Casimir inequalities for the spin-½ Heisenberg meta-phenylene chain

Each cell n ∈ ℤ has spins aₙ, bₙ, cₙ, dₙ, fₙ and gₙ of length ½ (ħ = 1), and

H = Σₙ [aₙ·bₙ + bₙ·cₙ + cₙ·fₙ + fₙ·gₙ + aₙ·dₙ + dₙ·gₙ − 2 gₙ·aₙ₊₁].

Bound the ground-state energy per cell, e, in exact rationals by adding angular momenta.

Bounds and percentage ranges are rounded outwards (lower ends down, upper ends up), but a fraction's decimal after ≈ is rounded to the nearest. The gap and percentages come from the printed bounds.

Averaged over n, let x = ⟨aₙ·bₙ + fₙ·gₙ⟩/2, y = ⟨bₙ·cₙ + cₙ·fₙ⟩/2, z = ⟨aₙ·dₙ + dₙ·gₙ⟩/2 and u = ⟨gₙ·aₙ₊₁⟩, so that e = 2x + 2y + 2z − 2u. A block here is two groups of spins, with one coupling inside each and one between them. The pairs in a group of total length A add up to [A(A + 1) − Σs(s + 1)]/2, and groups of lengths A ≥ B have a scalar product in [−B(A + 1), AB]. A block's lowest level, averaged over its images under the lattice's symmetries, is a linear inequality on the means, and a linear program combines these.

Single bonds give x ≥ −3/4, y ≥ −3/4, z ≥ −3/4 and u ≤ 1/4, so e ≥ −3/2 − 3/2 − 3/2 − 1/2 = −5.

Blocks of three spins:
- g₁·(d₁ + f₁) ≥ −½×(1 + 1), so x + z ≥ −1 (the last optimum had −3/2).
- c₁·(b₁ + f₁) ≥ −½×(1 + 1), so y ≥ −1/2 (was −3/4).
Then e = 2(x + z) + 2y − 2u ≥ −2 − 1 − 1/2 = −7/2 = −3.5. An optimal point is x = −1/2, y = −1/2, z = −1/2, u = 1/4. Such blocks of four, five or six gain nothing in x, y, z and u alone.

All two-group blocks of up to six among seven consecutive spins (ordered a₁, b₁, c₁, d₁, f₁, g₁, a₂, …), with 22 unknowns, stay at −7/2.

From above, take products of blocks in which two groups at full length are coupled to their least total spin. The projection theorem gives the moments, and a bond between blocks has their product. Periods of 1 and 2 cells were searched.
- Single spins, repeated every cell: point a₁, c₁, g₁ up and b₁, d₁, f₁ down. Then x = −1/4, y = −1/4, z = −1/4 and u = 1/4, so e ≤ −2.
- Pairs, repeated every cell: couple a₁ with d₁ to a singlet, so that ⟨a₁·d₁⟩ = −3/4; likewise b₁ with c₁; likewise f₁ with g₁. Then x = (0 − 3/4)/2 = −3/8, y = (−3/4 + 0)/2 = −3/8, z = (0 − 3/4)/2 = −3/8 and u = 0, so e ≤ −9/4 = −2.25.
- Up to five spins, repeated every cell: couple a₁ + g₁ (spin 1) with d₁ to total spin ½, pointing up, so that, for example, ⟨a₁·d₁⟩ = −1/2, ⟨aᶻ₁⟩ = 1/3 and ⟨dᶻ₁⟩ = −1/6; likewise b₁ + f₁ with c₁, pointing down. Then x = −1/9, y = −1/2, z = −1/2 and u = 1/9, so e ≤ −22/9 ≈ −2.4444.

Numerically, weighted clusters of 13 spins certify e ≥ −3.039 (0.3 s for the best cluster tried), and a matrix-product state of bond dimension 32 certifies e ≤ −3.022 (0.7 s). The gap between the rational bounds −7/2 and −22/9 is 1.06, about 35% of |e| ≈ 3.022. By the numerical bounds, the rational lower bound's own error is 43 to 46% of that gap.

The matrix-product state has x = −0.4285, y = −0.4684, z = −0.4378 and u = 0.1766 (uncertified). Its excess over −7/2 is the sum of each inequality's slack times its multiplier:

inequality | slack | multiplier | product
x + z ≥ −1 | 0.1337 | 2 | 0.2674
y ≥ −1/2 | 0.0316 | 2 | 0.0632
u ≤ 1/4 | 0.0734 | 2 | 0.1468

These products, from the rounded means, add up to 0.4774.